²¹²Pb in the g9/2–i11/2–j15/2 shell model with a surface delta force, spin 0

²¹²Pb is modelled as four neutrons outside an inert ²⁰⁸Pb core, in the finite basis of the orbits 1g9/2, 0i11/2 and 0j15/2 at ε = 0, 0.8 and 1.4 MeV. They interact only through the surface delta force −4πA δ(Ω₁₂), with all radial integrals set to 1 and A = 0.12 MeV. Bound E, the lowest of the 46 levels with spin I = 0 and either parity.

Bounds are rounded outwards (lower ones down, upper ones up). Gaps come from the printed numbers, and each set of other percentages is rounded to sum to 100%, counting any unlisted rest.

Diagonal elements of the interaction V, in MeV:
g9/2–g9/2, J = 0, 2, 4, 6, 8: −0.60, −0.15, −0.08, −0.04, −0.02
g9/2–i11/2, J = 1…10: 0, −0.02, 0, −0.03, 0, −0.06, 0, −0.09, 0, −0.22
g9/2–j15/2, J = 3…12: −0.47, 0, −0.19, 0, −0.12, 0, −0.08, 0, −0.04, 0
i11/2–i11/2, J = 0, 2, 4, 6, 8, 10: −0.72, −0.18, −0.09, −0.06, −0.04, −0.02
i11/2–j15/2, J = 2…13: 0, −0.02, 0, −0.03, 0, −0.05, 0, −0.07, 0, −0.11, 0, −0.24
j15/2–j15/2, J = 0, 2, 4, 6, 8, 10, 12, 14: −0.96, −0.24, −0.13, −0.09, −0.06, −0.04, −0.03, −0.02
Between J = 0 pairs in g9/2, i11/2, j15/2, V ≈ [−0.60, −0.66, −0.76; −0.66, −0.72, −0.83; −0.76, −0.83, −0.96].

Average over all determinants of (g9/2)⁴. Pair counts times means of the unrounded V are 6·(−0.067) for g9/2–g9/2. With Σε = 0, this centroid, taken without regard to spin, is −0.40.

H is the sum over 6 pairs of V + (ε₁ + ε₂)/3, whose lowest eigenvalues are at least −1.785 (J = 0⁺), −0.265 (J = 2⁺), −0.118 (J = 4⁺) and −0.069 (J = 6⁺). So E ≥ 6·(−1.785) ≥ −10.71. By Yang's bound one pair state holds at most 4·36/(2·38) = 36/19 pairs, so filling the multiplets gives E ≥ (36/19)·(−1.785) + (78/19)·(−0.265) ≥ −4.47.

Minimizing ⟨H⟩ over two-body density matrices that obey necessary conditions gives a lower bound. Coupled to good angular momentum, the matrix has 91 entries, with ⟨I²⟩ = 0. D, Q and G require ⟨O†O⟩ ≥ 0 for O = aa, a†a† and a†a, and T1 and T2 require ⟨O†O + OO†⟩ ≥ 0 for a†a†a† and a†a†a, in blocks labelled by the rank and parity of O. Where a row's optimum clearly violates a block not yet imposed, one is named.
conditions | blocks, largest size | E ≥ | gap | violated eigenvalue | time
D | 25, 4 | −6.6067 | 221% | G(1⁺): −0.29 | 40 ms
DQ | 50, 4 | −6.6067 | 221% | G(1⁺): −0.29 | 80 ms
DG | 53, 5 | −2.3501 | 0.83% | T2(3/2⁺): −0.021 | 0.2 s
DQG | 78, 5 | −2.3501 | 0.83% | T2(3/2⁺): −0.021 | 0.2 s
+T1 | 117, 24 | −2.3501 | 0.83% | T2(3/2⁺): −0.021 | 1 s
+T2 | 160, 73 | −2.3358 | 0.093% | – | 14 s
From above, seniority 0 (6 states, 6 ms) gives −2.3322 and diagonalization in the better parity sector (1,941 states, 70 ms) gives −2.3340. So −2.3358 ≤ E ≤ −2.3340 MeV, with the lower bound from the +T2 row, whose own certificate isn't printed. Gaps to that upper bound are shares of 1.9340 MeV, the trial state's gain below the centroid.

Of DQG's 28 G blocks, these matter most. Listed, from unrounded values, are the lowest eigenvalue at the DQ optimum, the MeV lost if the block is dropped, its squares' value in the trial state, and the main transitions in its leading square (where that is well determined).
block | eigenvalue | loss | value | transitions
(1⁺) | −0.29 | 0.22 | <0.001 | –
(7⁺) | −0.29 | 0.013 | <0.001 | 53% j15/2→j15/2, 35% g9/2→g9/2, 12% i11/2→i11/2
(3⁻) | −0.12 | 0.013 | <0.001 | 52% j15/2→g9/2, 29% j15/2→i11/2, 14% i11/2→j15/2
(5⁺) | −0.29 | 0.0065 | <0.001 | 69% j15/2→j15/2, 18% g9/2→g9/2, 10% i11/2→i11/2

The orbits' occupations (uncertified), and the number of pairs in the fullest J = 0 state:
optimum | g9/2 | i11/2 | j15/2 | pairs
DQ | 1.47 | 1.39 | 1.14 | 4.26
DQG | 2.89 | 0.68 | 0.43 | 1.78
+T1 | 2.89 | 0.68 | 0.43 | 1.78
+T2 | 2.88 | 0.68 | 0.44 | 1.78
seniority 0 | 2.87 | 0.69 | 0.44 | 1.78
diagonalization | 2.88 | 0.69 | 0.44 | 1.78

With ⟨H⟩ ≤ −2.33 added, the last rung proves that the lowest state has, on average, 2.74 to 3.01 nucleons in g9/2, 0.58 to 0.80 in i11/2 and 0.36 to 0.52 in j15/2. So g9/2 holds at least 0.99 fewer than the 4 of simple filling.